Casimir inequalities for a spin-(1, 3/2, ½, 1) Heisenberg strip with four sites, one square and one pendant spin per cell

Each cell n ∈ ℤ has spins aₙ, bₙ, cₙ and dₙ of lengths 1, 3/2, ½ and 1 (ħ = 1), and

H = Σₙ [aₙ·bₙ + bₙ·aₙ₊₁ + aₙ·cₙ + cₙ·aₙ₊₁ + cₙ·dₙ].

Bound the ground-state energy per cell, e, in exact rationals by adding angular momenta.

Bounds and percentage ranges are rounded outwards (lower ends down, upper ends up), but a fraction's decimal after ≈ is rounded to the nearest. The gap and percentages come from the printed bounds.

Averaged over n, let x = ⟨aₙ·bₙ + bₙ·aₙ₊₁⟩/2, y = ⟨aₙ·cₙ + cₙ·aₙ₊₁⟩/2 and z = ⟨cₙ·dₙ⟩, so that e = 2x + 2y + z. A block here is two groups of spins, with one coupling inside each and one between them. The pairs in a group of total length A add up to [A(A + 1) − Σs(s + 1)]/2, and groups of lengths A ≥ B have a scalar product in [−B(A + 1), AB]. A block's lowest level, averaged over its images under the lattice's symmetries, is a linear inequality on the means, and a linear program combines these.

Single bonds give x ≥ −5/2, y ≥ −1 and z ≥ −1, so e ≥ −5 − 2 − 1 = −8.

Blocks of three spins:
- a₂·(b₁ + b₂) ≥ −1×(3 + 1), so x ≥ −2 (the last optimum had −5/2).
- c₁·(a₁ + a₂) ≥ −½×(2 + 1), so y ≥ −3/4 (was −1).
- c₁·(d₁ + a₂) ≥ −½×(2 + 1), so y + z ≥ −3/2 (was −2).
Then e = 2x + y + (y + z) ≥ −4 − 3/4 − 3/2 = −25/4 = −6.25. An optimal point is x = −2, y = −3/4, z = −3/4.

Blocks of four spins:
- a₂·(b₁ + c₁ + b₂) ≥ −1×(7/2 + 1), so 2x + y ≥ −9/2 (was −19/4).
Then e = (2x + y) + (y + z) ≥ −9/2 − 3/2 = −6. An optimal point is x = −2, y = −1/2, z = −1. Such blocks of five or six gain nothing in x, y and z alone.

All two-group blocks of up to six among seven consecutive spins (ordered a₁, b₁, c₁, d₁, a₂, …), with 17 unknowns, stay at −6.

From above, take products of blocks in which two groups at full length are coupled to their least total spin. The projection theorem gives the moments, and a bond between blocks has their product. Periods of 1 and 2 cells were searched.
- Single spins, repeated every cell: point a₁, d₁ up and b₁, c₁ down. Then x = −3/2, y = −1/2 and z = −1/2, so e ≤ −9/2 = −4.5.
- Pairs: nothing lower was found.
- Up to five spins, repeated every two cells: couple b₁ + c₁ + b₂ + c₂ (spin 4) with a₂ to total spin 3, pointing down, so that, for example, ⟨b₁·a₂⟩ = −15/8, ⟨c₁·a₂⟩ = −5/8, ⟨bᶻ₁⟩ = −45/32, ⟨cᶻ₁⟩ = −15/32 and ⟨aᶻ₂⟩ = 3/4; point a₁, d₁, d₂ up. Then x = (−2×45/32 − 2×15/8)/4 = −105/64, y = (−2×15/32 − 2×5/8)/4 = −35/64 and z = −15/32, so e ≤ −155/32 ≈ −4.8438.

Numerically, locally translation-invariant density matrices on 7 spins certify e ≥ −5.755 (0.6 s for the best cluster tried), and a matrix-product state of bond dimension 32 certifies e ≤ −5.575 (1 s). The gap between the rational bounds −6 and −155/32 is 1.16, about 21% of |e| ≈ 5.575. By the numerical bounds, the rational lower bound's own error is 21 to 37% of that gap.

The matrix-product state has x = −1.8668, y = −0.5146 and z = −0.8131 (uncertified). Its excess over −6, which includes its own error, is the sum of each inequality's slack times its multiplier:

inequality | slack | multiplier | product
2x + y ≥ −9/2 | 0.2518 | 1 | 0.2518
y + z ≥ −3/2 | 0.1723 | 1 | 0.1723

These products, from the rounded means, add up to 0.4241.